How small can Ra⁺ be?

The radium ion Ra⁺ has 87 electrons and a fixed nucleus, with H = Σᵢ(−½∇ᵢ² − 88/rᵢ) + W (continuum, nonrelativistic, atomic units), where W sums 1/rᵢⱼ over 3741 pairs. What do bounds on energies prove about ⟨Σrᵢ⟩, ⟨Σrᵢ²⟩ and ⟨Σ1/rᵢ²⟩ in an exact ground state, of energy E?

Bounds are rounded outwards (lower ones down, upper ones up), as are the two percentages that pin ⟨Σ1/rᵢ²⟩. The gap and percentages come from the printed numbers.

The Hartree–Fock determinant [Rn] 6d ²D gives E ≤ −23094. So for an observable A and any number t, a lower bound L on H + tA gives, in the ground state, t⟨A⟩ ≥ L − E ≥ L + 23094. Smearing the 87 electrons to Gaussians of width s lowers their repulsion, and their difference from a screening charge (charges q shaped like exp(−r²/a²)) has a positive Coulomb energy. Dropping that square gives Onsager's inequality W ≥ Σᵢu(rᵢ) − D, with u(r) = maxₛ[Σq erf(r/√(a² + s²))/r − 1/(√(2π)s)] and D = ΣΣqq′/√(π(a² + a′²)). That leaves independent electrons, whose lowest levels we add up. At t = 0, (q, a) = (4, 0.025), (15.7, 0.093), (38, 0.29), (27.7, 0.97) gives D ≤ 8955.86 (the unrounded sum of self-energies near 255, 1057, 1986, 316 and cross terms near 736, 589, 129, 2210, 504, 1173). At a few radii, with one term for each Gaussian and the smeared electron's self-energy last, adding the terms as rounded:

r | best s | u(r) | screened charge 88 − ru
0.01 | 0.012 | 156 + 188 + 148 + 32 − 33 = 491 | 83.1
0.03 | 0.017 | 112 + 181 + 147 + 32 − 23 = 449 | 74.5
0.1 | 0.036 | 39.9 + 132.5 + 141.2 + 32.1 − 11.1 = 334.6 | 54.5
0.3 | 0.085 | 13.3 + 52.3 + 106.4 + 31.1 − 4.7 = 198.4 | 28.5
1 | 0.31 | 4.00 + 15.70 + 37.97 + 23.13 − 1.29 = 79.51 | 8.5
3 | 1.2 | 1.33 + 5.23 + 12.66 + 9.18 − 0.33 = 28.07 | 3.8
10 | 4.2 | 0.400 + 1.569 + 3.797 + 2.767 − 0.095 = 8.438 | 3.6

Lower bounds on the filled levels of −½∇² − 88/r + u are 1s² −3395.87, 2s² −588.35, 2p⁶ −570.13, 3s² −147.46, 3p⁶ −138.21, 3d¹⁰ −120.51, 4s² −36.96, 4p⁶ −32.68, 4d¹⁰ −24.61, 4f¹⁴ −13.41, 5s² −8.37, 5p⁶ −6.72, 5d¹⁰ −3.84, 6s² −1.72, 6p⁶ −1.31, 6d −0.76, so E ≥ −14529.86 − 8955.86 ≥ −23486. That gap, 392 or 1.7% of the upper bound's size, gets divided by t, so t can't be small, while a large t distorts the atom.

The virial theorem puts the kinetic energy at T ≤ 23486. Hardy's inequality gives ⟨Σ1/rᵢ²⟩ ≤ 8T ≤ 187888. Filling oscillator shells, 2 × 1.5 + 6 × 2.5 + 12 × 3.5 + 20 × 4.5 + 30 × 5.5 + 17 × 6.5 = 425.5, gives ⟨Σrᵢ²⟩ ≥ 425.5²/2T ≥ 3.8. Filling hydrogenic ones gives ⟨Σ1/rᵢ⟩ ≤ 2√((2/2 + 8/8 + 18/18 + 32/32 + 27/50)T) ≤ 654, so ⟨Σrᵢ⟩ ≥ 87²/654 ≥ 11.5. Adding tA to the one-electron potential, and refitting the screening, gives, around the best t:

A | t | L | ⟨A⟩
Σ1/rᵢ² | −0.02 | −24388 | ≤ 64700
Σ1/rᵢ² | −0.05 | −26148 | ≤ 61080
Σ1/rᵢ² | −0.1 | −31916 | ≤ 88220
Σ1/rᵢ² | 0.03 | −22385 | ≥ 23633
Σ1/rᵢ² | 0.07 | −21224 | ≥ 26714
Σ1/rᵢ² | 0.15 | −19513 | ≥ 23873
Σrᵢ | 50 | −21702 | ≥ 27.8
Σrᵢ | 100 | −20195 | ≥ 28.9
Σrᵢ | 200 | −17496 | ≥ 27.9
Σrᵢ² | 50 | −22435 | ≥ 13.1
Σrᵢ² | 100 | −21708 | ≥ 13.8
Σrᵢ² | 200 | −20544 | ≥ 12.7

With the term 100r², (q, a) = (2.3, 0.019), (9.2, 0.061), (24.4, 0.17), (51, 0.42) gives D ≤ 11339.99 and, per electron, the lower bounds 1s² −3348.89, 2s² −543.83, 2p⁶ −525.21, 3s² −106.28, 3p⁶ −96.88, 3d¹⁰ −78.71, 4s² 4.92, 4p⁶ 9.23, 4d¹⁰ 17.30, 4f¹⁴ 28.07, 5s² 50.16, 5p⁶ 52.34, 5d¹⁰ 56.17, 5f⁹ 60.27, so H + tA ≥ −10367.95 − 11339.99 ≥ −21708. Hence ⟨Σrᵢ²⟩ ≥ (−21708 + 23094)/100 ≥ 13.8. Compared with t = 0, this filling has 9 more in 5f, with 2 fewer in 6s, 6 fewer in 6p and 1 fewer in 6d.

With the term 100r, (q, a) = (2.4, 0.019), (10, 0.064), (27.2, 0.18), (47.3, 0.44) gives D ≤ 11376.70 and, per electron, the lower bounds 1s² −3343.57, 2s² −534.71, 2p⁶ −516.93, 3s² −91.14, 3p⁶ −82.23, 3d¹⁰ −65.16, 4s² 26.09, 4p⁶ 30.27, 4d¹⁰ 38.05, 4f¹⁴ 48.33, 5s² 70.98, 5p⁶ 73.06, 5d¹⁰ 76.76, 5f⁹ 81.01, so H + tA ≥ −8817.47 − 11376.70 ≥ −20195. Hence ⟨Σrᵢ⟩ ≥ (−20195 + 23094)/100 ≥ 28.9.

The term −0.05/r² lowers the effective l of s states to √(¼ − 0.1) − ½ = −0.11. Then (q, a) = (3.7, 0.021), (15.3, 0.086), (38, 0.28), (28.3, 0.94) gives D ≤ 9150.07 and, per electron, the lower bounds 1s² −4414.58, 2s² −688.95, 2p⁶ −592.36, 3s² −169.32, 3p⁶ −142.41, 3d¹⁰ −121.54, 4s² −42.48, 4p⁶ −33.53, 4d¹⁰ −24.63, 4f¹⁴ −13.15, 5s² −9.73, 5p⁶ −6.86, 5d¹⁰ −3.79, 6s² −1.96, 6p⁶ −1.35, 6d −0.79, so H + tA ≥ −16997.59 − 9150.07 ≥ −26148. Hence ⟨Σ1/rᵢ²⟩ ≤ (−26148 + 23094)/(−0.05) ≤ 61080.

For comparison, per electron in the determinant's (not canonical) orbitals:

subshell | ⟨1/r²⟩ | ⟨r⟩ | ⟨r²⟩
1s | 15326 | 0.0172 | 0.000395
2s | 1732 | 0.0720 | 0.00608
2p | 579 | 0.0608 | 0.00447
3s | 403 | 0.180 | 0.0368
3p | 135 | 0.171 | 0.0337
3d | 78.9 | 0.148 | 0.0256
4s | 107 | 0.387 | 0.169
4p | 35.6 | 0.388 | 0.170
4d | 19.8 | 0.387 | 0.171
4f | 11.9 | 0.380 | 0.169
5s | 25.6 | 0.820 | 0.749
5p | 8.26 | 0.862 | 0.831
5d | 3.92 | 0.984 | 1.10
6s | 4.30 | 1.92 | 4.10
6p | 1.27 | 2.17 | 5.28
6d | 0.317 | 3.48 | 14.1
sum over all 87 | 40944 | 52.7 | 77.5

So ⟨Σ1/rᵢ²⟩, of which 1s supplies 75%, is pinned between 65% and 150% of the determinant's value. The bound on ⟨Σrᵢ⟩ reaches 55% (from T alone, 22%), and that on ⟨Σrᵢ²⟩, of which 6p supplies 41%, reaches 18% (from T alone, 4.9%). Neither gets an upper bound, since for t < 0 the energy is unbounded below.